BH₃⁷⁺ as a chain of two pairs: a lower bound from the local energy, built term by term

An electron moves around these fixed nuclei, with positions (x, y, z) in bohr:
  1: charge 5 at (0, 0, −0.027)
  2: charge 1 at (0, 0, 0.473)
  3: charge 1 at (0, 0, 1.223)
  4: charge 1 at (0, 0, 1.723)
E is the ground-state energy. In atomic units, without the constant repulsion between the nuclei, H = −∇²/2 + V, where V is the sum over the nuclei of −(charge)/(distance from the nucleus). Write Δ for ∇².
A variational calculation with many Gaussians gives E ≈ −15.900 (computed). The task is to prove a lower bound without a basis set.

Terms that are alike share a coefficient, and are written as sums:
  Σ is over all the nuclei
  Σ_A is over nucleus 1
  Σ_B is over nucleus 2
  Σ_C is over nucleus 3
  Σ_D is over nucleus 4
  Σ_K is over the pair (1, 2), 0.50 apart
  Σ_M is over the pair (2, 3), 0.75 apart
Inside a sum, a is the electron's distance from the first nucleus and b from the second. So |∇a| = 1 and Δa = 2/a, and c = ∇a·∇b is the cosine of the angle between the directions to the two nuclei. Also r² = x² + y² + z².

The local energy of φ = exp(−S) is
  W = Hφ/φ = V + ΔS/2 − |∇S|²/2.
For any state ψ, integration by parts gives ⟨ψ|H − W|ψ⟩ = ∫|∇ψ − ψ∇φ/φ|²/2 ≥ 0, so E ≥ inf W (Barta's inequality). Here S must be finite inside the region. It may have cusps, but no kink across a surface, which would add a delta function to W. W is concave in the coefficients of S, so optimizing them is a convex problem with one constraint for each configuration, and only a few constraints are active. Adding a multiple of f to S changes W at the rate Δf/2 − ∇S·∇f. It can raise the best bound by at most its coefficient times the sum of these rates, weighted by the active constraints' Lagrange multipliers. Limits are for ε → 0⁺. Where W diverges, the constraint is that its leading coefficient is not negative, and the rates are those of that coefficient. The rates use the printed coefficients. Multipliers and optimized values are only computed. The multipliers add up to 1, apart from those where W diverges, and negligible ones are left out. “Proved” means that W ≥ the bound was verified for all configurations by interval arithmetic on boxes, with 1/r as a coordinate far away, and with each pole bounded through its coefficient. Proved bounds are rounded down, and the gaps and their percentages come from the bounds and E as printed.

Start with S = α Σ_A(a) + β Σ_B(a) + γ Σ_C(a) + δ Σ_D(a), a product of orbitals on all the nuclei. W's poles at the nuclei must not be negative, so α ≥ 5, β ≥ 1, γ ≥ 1 and δ ≥ 1. But far away all the ∇a are parallel, so |∇S|² tends to at least 64, and the best bound is only −32. S needs each cusp only near its own nucleus.

Each new term comes from a scan of simple ones, with additive constants sized from the variational calculation. Every candidate in turn is added, with all the coefficients roughly optimized, and one is picked by how close its bound comes to the computed E, with a penalty for a long formula. The other candidates shown are sampled afterwards, favouring those that gain, but leaving out any that beat it or nearly tie. Pairs of the candidates shown are tried too, though some may be skipped. A pair is kept only if it looks clearly better than those tried that include the term picked and have no tiny coefficient. The search also tries dropping a term that it added earlier. These tries are reported only when they are adopted.

Round 1. About 330 candidates are tried for a term ηf, including these:
  f = ln(Σ(1/(1 + a))), for which, with m for the sum, ∇m = Σ((−1/(1 + a)²)∇a), Δm = Σ(2/(1 + a)³ − 2/(a(1 + a)²)) and Δf = Δm/m − |∇m|²/m².
  f = Σ_B(ln(0.3 + a)), Δf = Σ_B(2/(a(0.3 + a)) − 1/(0.3 + a)²).
  f = Σ_K(ab/(a + b)), Δf = Σ_K(2a/(b(a + b)) + 2b/(a(a + b)) + 2c/(a + b) − 2a(2 + c)/(a + b)² − 2b(2 + c)/(a + b)² + 4ab(1 + c)/(a + b)³).
  f = Σ_M((a − b)³), Δf = Σ_M(−6a²/b + 30a + 6b²/a − 30b − 12ac + 12bc).
  f = Σ_B(ln(1 + a)), Δf = Σ_B(2/(a(1 + a)) − 1/(1 + a)²).
  f = ln(30 Σ_A(exp(−2.5a)) + Σ_B(exp(−2.5a)) + Σ_C(exp(−2.5a)) + Σ_D(exp(−2.5a))).
With all the coefficients optimized again:
  f | best η | bound
  ln(Σ(1/(1 + a))) | −4.6 | −17.22
  Σ_B(ln(0.3 + a)) | 1.9 | −17.13
  Σ_K(ab/(a + b)) | 2.5 | −20.46
  Σ_M((a − b)³) | no gain (meaning under about 1% of what is left to gain)
  Σ_B(ln(1 + a)) | 8.4 | −17.54
  ln(30 Σ_A(exp(−2.5a)) + Σ_B(exp(−2.5a)) + Σ_C(exp(−2.5a)) + Σ_D(exp(−2.5a))) | −4.3 | −16.08
Keep ln(30 Σ_A(exp(−2.5a)) + Σ_B(exp(−2.5a)) + Σ_C(exp(−2.5a)) + Σ_D(exp(−2.5a))), so that S = α Σ_A(a) + β Σ_B(a) + γ Σ_C(a) + δ Σ_D(a) + η ln(30 Σ_A(exp(−2.5a)) + Σ_B(exp(−2.5a)) + Σ_C(exp(−2.5a)) + Σ_D(exp(−2.5a))).
With η = −4.3, δ = −0.7, γ = 0.85, β = −0.049 and α = −5.596, E ≥ −16.079 is proved, which leaves a gap of 0.18 to the computed E.
At the optimum, the active constraints are:
  (1) (0.28, 0, 0.12), 0.32 from nucleus 1: multiplier 0.69
  (2) (0, 0, −0.13), 0.10 from nucleus 1: multiplier 0.27
  (3) (0, 0, 0.34), 0.13 from nucleus 2: multiplier 0.04

Round 2. About 330 candidates are tried for a term ζf, including these:
  f = Σ_A(1/(0.02 + a²)), Δf = Σ_A(8a²/(0.02 + a²)³ − 6/(0.02 + a²)²).
  f = Σ_K(a/(1 + b)), Δf = Σ_K(2/(a(1 + b)) − 2a/(b(1 + b)²) − 2c/(1 + b)² + 2a/(1 + b)³).
  f = 1/Σ(a), for which, with m for the sum, ∇m = Σ((1)∇a), Δm = Σ(2/a) and Δf = 2|∇m|²/m³ − Δm/m².
  f = Σ_A(1/(0.2 + a²)), Δf = Σ_A(8a²/(0.2 + a²)³ − 6/(0.2 + a²)²).
One more from the sample is left out, because its weighted sum of rates is unreliable.
With all the coefficients optimized again:
  f | rates at (1), (2), (3) | weighted sum | best ζ | bound
  Σ_A(1/(0.02 + a²)) | 240, −570, 130 | 17 | no gain
  Σ_K(a/(1 + b)) | −1.3, 2.6, −2.9 | −0.31 | −0.52 | −15.952
  1/Σ(a) | 0.000095, 0.81, −2.3 | 0.13 | 0.78 | −15.996
  Σ_A(1/(0.2 + a²)) | 16, −39, 11 | 0.95 | 0.0038 | −16.076
Keep Σ_K(a/(1 + b)), so that S = α Σ_A(a) + β Σ_B(a) + γ Σ_C(a) + δ Σ_D(a) + η ln(30 Σ_A(exp(−2.5a)) + Σ_B(exp(−2.5a)) + Σ_C(exp(−2.5a)) + Σ_D(exp(−2.5a))) + ζ Σ_K(a/(1 + b)).
With ζ = −0.53, η = −3.2, δ = 0.3, γ = −0.274, β = 0.085 and α = −2.541, E ≥ −15.954 is proved, which leaves a gap of 0.054.
At the optimum, the active constraints are:
  (1) (0, 0, −0.164), 0.14 from nucleus 1: multiplier 0.38
  (2) (0.08, 0, 0.13), 0.18 from nucleus 1: multiplier 0.29
  (3) (0.43, 0, 0.33), 0.45 from nucleus 2: multiplier 0.29
  (4) (1.25, 0, 0.03), 1.3 from nuclei 1 and 2: multiplier 0.04

Round 3. About 330 candidates are tried for a term κf, including these:
  f = Σ_K(1/(a + b)), Δf = Σ_K(−2/(a(a + b)²) − 2/(b(a + b)²) + 4(1 + c)/(a + b)³).
  f = Σ_K(b/(0.1 + a)), Δf = Σ_K(2/(b(0.1 + a)) − 2b/(a(0.1 + a)²) − 2c/(0.1 + a)² + 2b/(0.1 + a)³).
  f = Σ_A(1/(0.2 + a²)).
  f = z/√(0.05 + r²), Δf = 3r²z/((0.05 + r²)²√(0.05 + r²)) − 5z/((0.05 + r²)√(0.05 + r²)).
  f = Σ_K((a − b)³), Δf = Σ_K(−6a²/b + 30a + 6b²/a − 30b − 12ac + 12bc).
  f = ln(Σ_A(exp(−4a)) + Σ_B(exp(−4a)) + Σ_C(exp(−4a)) + 30 Σ_D(exp(−4a))).
  f = Σ_K(b/(1 + a)), Δf = Σ_K(2/(b(1 + a)) − 2b/(a(1 + a)²) − 2c/(1 + a)² + 2b/(1 + a)³).
With all the coefficients optimized again:
  f | rates at (1), (2), (3), (4) | weighted sum | best κ | bound
  Σ_K(1/(a + b)) | 11.4, −22.9, 6.80, 1.56 | −0.27 | no gain
  Σ_K(b/(0.1 + a)) | −8.6, 44, 2.3, 0.14 | 10 | 0.00033 | −15.949
  Σ_A(1/(0.2 + a²)) | −25, −16, 19, 4.5 | −8.5 | −0.0016 | −15.940
  z/√(0.05 + r²) | 28, −23, −2.2, 0.12 | 3.3 | 0.011 | −15.931
  Σ_K((a − b)³) | 4.3, −2.3, 0.22, −0.037 | 1.0 | 0.020 | −15.935
  ln(Σ_A(exp(−4a)) + Σ_B(exp(−4a)) + Σ_C(exp(−4a)) + 30 Σ_D(exp(−4a))) | −4.7, −4.9, 6.2, 17 | −0.73 | −0.018 | −15.940
  Σ_K(b/(1 + a)) | −4.6, 5.8, −0.079, −0.79 | −0.12 | −0.15 | −15.943
Some of their pairs, including the one that looked best, as κf + νg:
  f | g | best κ, ν | bound
  z/√(0.05 + r²) | ln(Σ_A(exp(−4a)) + Σ_B(exp(−4a)) + Σ_C(exp(−4a)) + 30 Σ_D(exp(−4a))) | 0.0080, −0.0094 | −15.928
  Σ_A(1/(0.2 + a²)) | Σ_K(b/(1 + a)) | −0.0027, −0.15 | −15.922
  z/√(0.05 + r²) | Σ_K(b/(1 + a)) | 0.0094, −0.048 | −15.928
  ln(Σ_A(exp(−4a)) + Σ_B(exp(−4a)) + Σ_C(exp(−4a)) + 30 Σ_D(exp(−4a))) | Σ_K(b/(1 + a)) | −0.014, −0.056 | −15.939
Keep Σ_A(1/(0.2 + a²)) and Σ_K(b/(1 + a)), so that S = α Σ_A(a) + β Σ_B(a) + γ Σ_C(a) + δ Σ_D(a) + η ln(30 Σ_A(exp(−2.5a)) + Σ_B(exp(−2.5a)) + Σ_C(exp(−2.5a)) + Σ_D(exp(−2.5a))) + ζ Σ_K(a/(1 + b)) + κ Σ_A(1/(0.2 + a²)) + ν Σ_K(b/(1 + a)).
With ν = −0.15, κ = −0.0027, ζ = −0.31, η = −2.92, δ = −0.05, γ = 0.105, β = 0.2072 and α = −2.0834, E ≥ −15.923 is proved, which leaves a gap of 0.023.

In all, S = −2.0834 Σ_A(a) + 0.2072 Σ_B(a) + 0.105 Σ_C(a) − 0.05 Σ_D(a) − 2.92 ln(30 Σ_A(exp(−2.5a)) + Σ_B(exp(−2.5a)) + Σ_C(exp(−2.5a)) + Σ_D(exp(−2.5a))) − 0.31 Σ_K(a/(1 + b)) − 0.0027 Σ_A(1/(0.2 + a²)) − 0.15 Σ_K(b/(1 + a))
gives E ≥ −15.923. The gap is 0.14% of the binding energy, −E.